Keeping one direction of a positive remainder for a quadratic-plus-quartic potential in two dimensions

(a) A particle in two dimensions has H = −∇² + V with V = r⁴/4 + 2r² (ħ²/2m = 1). E₀ is its lowest energy with angular momentum ℓ = 3. Compare V with a solvable potential, then improve that bound by the Cauchy–Schwarz inequality.
(b) As in (a), with V = 2r⁴ + 2r².
(c) As in (a), with V = 4r⁴ + 2r².

Bounds are rounded outwards (lower ones down, upper ones up). Percentages come from the rounded numbers as printed.

(a) Writing ψ = r³e^(3iθ)f(r) makes f a radial function in 8 dimensions, with ∇²f = f″ + 7f′/r and weight r⁷.

With the harmonic potential V₀ = 4r², H₀ has levels eₙ = 2(4n + 8). It has φ = e^(−r²) at energy e₀ = 16 and a gap Δ = 8 above it. The remainder P = V − V₀ + 4 is nonnegative,
  V − V₀ + 4 = r⁴/4 − 2r² + 4 = (1/4)(r² − 4)² ≥ 0
and dropping it gives E₀ ≥ 16 − 4 = 12.

Keep instead P ≥ |Pφ⟩⟨Pφ|/⟨P⟩ and H₀ ≥ e₀ + Δ(1 − |φ⟩⟨φ|). Their sum exceeds e₀ by at least the lower eigenvalue δ of a 2 × 2 matrix on the span of φ and Pφ, with trace Δ + ⟨P²⟩/⟨P⟩ and determinant Δ⟨P⟩. Averaging over the normalized φ², ⟨rⁿ⁺²⟩/⟨rⁿ⟩ = (n + 8)/4, so ⟨r²⟩ = 2, ⟨r⁴⟩ = 5, ⟨r⁶⟩ = 15 and ⟨r⁸⟩ = 105/2. Then
  ⟨P⟩ = ⟨r⁴/4 − 2r² + 4⟩ = 5/4 − 4 + 4 = 5/4
  ⟨P²⟩ = ⟨r⁸/16 − r⁶ + 6r⁴ − 16r² + 16⟩ = 105/32 − 15 + 30 − 32 + 16 = 73/32
  trace = 8 + (73/32)/(5/4) = 393/40 and determinant = 10
so E₀ ≥ 12 + δ = 12 + 393/80 − √((393/80)² − 10) > 13.1531. From above, φ itself gives E₀ ≤ 12 + 5/4 = 53/4 = 13.25.

Take f = (1 + 2r²/3)φ with φ = e^(−7r²/6), so that f′/φ = −14r³/9 − r. Averaging over the normalized φ², ⟨rⁿ⁺²⟩/⟨rⁿ⟩ = 3(n + 8)/14, so ⟨r²⟩ = 12/7, ⟨r⁴⟩ = 180/49, ⟨r⁶⟩ = 3240/343 and ⟨r⁸⟩ = 9720/343. Then
  norm = ⟨4r⁴/9 + 4r²/3 + 1⟩ = 80/49 + 16/7 + 1 = 241/49
  kinetic = ⟨196r⁶/81 + 28r⁴/9 + r²⟩ = 160/7 + 80/7 + 12/7 = 36
  potential = ⟨r⁸/9 + 11r⁶/9 + 35r⁴/12 + 2r²⟩ = 1080/343 + 3960/343 + 75/7 + 24/7 = 1413/49
and E₀ ≤ (36 + 1413/49)/(241/49) = 3177/241 < 13.1826.

So 13.1531 ≤ E₀ ≤ 13.1826, a gap of 0.22% of the height above the bottom of the well. Numerically (uncertified) E₀ ≈ 13.17133. On the same scale the lower bounds 12.0000 and 13.1531 miss it by 8.9% and 0.14%, and the upper bounds 13.2500 and 13.1826 by 0.60% and 0.086%. The projection recovers 98% of what dropping P lost.

(b) With the harmonic potential V₀ = 9r², H₀ has levels eₙ = 3(4n + 8). It has φ = e^(−3r²/2) at energy e₀ = 24 and a gap Δ = 12 above it. The remainder P = V − V₀ + 49/8 is nonnegative,
  V − V₀ + 49/8 = 2r⁴ − 7r² + 49/8 = 2(r² − 7/4)² ≥ 0
and dropping it gives E₀ ≥ 24 − 49/8 = 143/8.

Averaging over the normalized φ², ⟨rⁿ⁺²⟩/⟨rⁿ⟩ = (n + 8)/6, so ⟨r²⟩ = 4/3, ⟨r⁴⟩ = 20/9, ⟨r⁶⟩ = 40/9 and ⟨r⁸⟩ = 280/27. Then
  ⟨P⟩ = ⟨2r⁴ − 7r² + 49/8⟩ = 40/9 − 28/3 + 49/8 = 89/72
  ⟨P²⟩ = ⟨4r⁸ − 28r⁶ + 147r⁴/2 − 343r²/4 + 2401/64⟩ = 1120/27 − 1120/9 + 490/3 − 343/3 + 2401/64 = 6139/1728
  trace = 12 + (6139/1728)/(89/72) = 31771/2136 and determinant = 89/6
so E₀ ≥ 143/8 + δ = 143/8 + 31771/4272 − √((31771/4272)² − 89/6) > 18.949. From above, φ itself gives E₀ ≤ 143/8 + 89/72 = 172/9 < 19.112.

Take f = (1 + 5r²/4)φ with φ = e^(−15r²/8), so that f′/φ = −75r³/16 − 5r/4. Averaging over the normalized φ², ⟨rⁿ⁺²⟩/⟨rⁿ⟩ = 2(n + 8)/15, so ⟨r²⟩ = 16/15, ⟨r⁴⟩ = 64/45, ⟨r⁶⟩ = 512/225 and ⟨r⁸⟩ = 14336/3375. Then
  norm = ⟨25r⁴/16 + 5r²/2 + 1⟩ = 20/9 + 8/3 + 1 = 53/9
  kinetic = ⟨5625r⁶/256 + 375r⁴/32 + 25r²/16⟩ = 50 + 50/3 + 5/3 = 205/3
  potential = ⟨25r⁸/8 + 65r⁶/8 + 7r⁴ + 2r²⟩ = 1792/135 + 832/45 + 448/45 + 32/15 = 1184/27
and E₀ ≤ (205/3 + 1184/27)/(53/9) = 3029/159 < 19.051.

So 18.949 ≤ E₀ ≤ 19.051, a gap of 0.54% of the height above the bottom of the well. Numerically (uncertified) E₀ ≈ 19.0368. On the same scale the lower bounds 17.875 and 18.949 miss it by 6.1% and 0.46%, and the upper bounds 19.112 and 19.051 by 0.40% and 0.075%. The projection recovers 92% of what dropping P lost.

(c) With the harmonic potential V₀ = 16r², H₀ has levels eₙ = 4(4n + 8). It has φ = e^(−2r²) at energy e₀ = 32 and a gap Δ = 16 above it. The remainder P = V − V₀ + 49/4 is nonnegative,
  V − V₀ + 49/4 = 4r⁴ − 14r² + 49/4 = 4(r² − 7/4)² ≥ 0
and dropping it gives E₀ ≥ 32 − 49/4 = 79/4.

Averaging over the normalized φ², ⟨rⁿ⁺²⟩/⟨rⁿ⟩ = (n + 8)/8, so ⟨r²⟩ = 1, ⟨r⁴⟩ = 5/4, ⟨r⁶⟩ = 15/8 and ⟨r⁸⟩ = 105/32. Then
  ⟨P⟩ = ⟨4r⁴ − 14r² + 49/4⟩ = 5 − 14 + 49/4 = 13/4
  ⟨P²⟩ = ⟨16r⁸ − 112r⁶ + 294r⁴ − 343r² + 2401/16⟩ = 105/2 − 210 + 735/2 − 343 + 2401/16 = 273/16
  trace = 16 + (273/16)/(13/4) = 85/4 and determinant = 52
so E₀ ≥ 79/4 + δ = 79/4 + 85/8 − √((85/8)² − 52) = 243/8 − 3√433/8 > 22.571. From above, φ itself gives E₀ ≤ 79/4 + 13/4 = 23.

Take f = (1 + 4r²/3)φ with φ = e^(−7r²/3), so that f′/φ = −56r³/9 − 2r. Averaging over the normalized φ², ⟨rⁿ⁺²⟩/⟨rⁿ⟩ = 3(n + 8)/28, so ⟨r²⟩ = 6/7, ⟨r⁴⟩ = 45/49, ⟨r⁶⟩ = 405/343 and ⟨r⁸⟩ = 1215/686. Then
  norm = ⟨16r⁴/9 + 8r²/3 + 1⟩ = 80/49 + 16/7 + 1 = 241/49
  kinetic = ⟨3136r⁶/81 + 224r⁴/9 + 4r²⟩ = 320/7 + 160/7 + 24/7 = 72
  potential = ⟨64r⁸/9 + 128r⁶/9 + 28r⁴/3 + 2r²⟩ = 4320/343 + 5760/343 + 60/7 + 12/7 = 1944/49
and E₀ ≤ (72 + 1944/49)/(241/49) = 5472/241 < 22.706.

So 22.571 ≤ E₀ ≤ 22.706, a gap of 0.59% of the height above the bottom of the well. Numerically (uncertified) E₀ ≈ 22.6914. On the same scale the lower bounds 19.750 and 22.571 miss it by 13% and 0.53%, and the upper bounds 23.000 and 22.706 by 1.4% and 0.064%. The projection recovers 96% of what dropping P lost.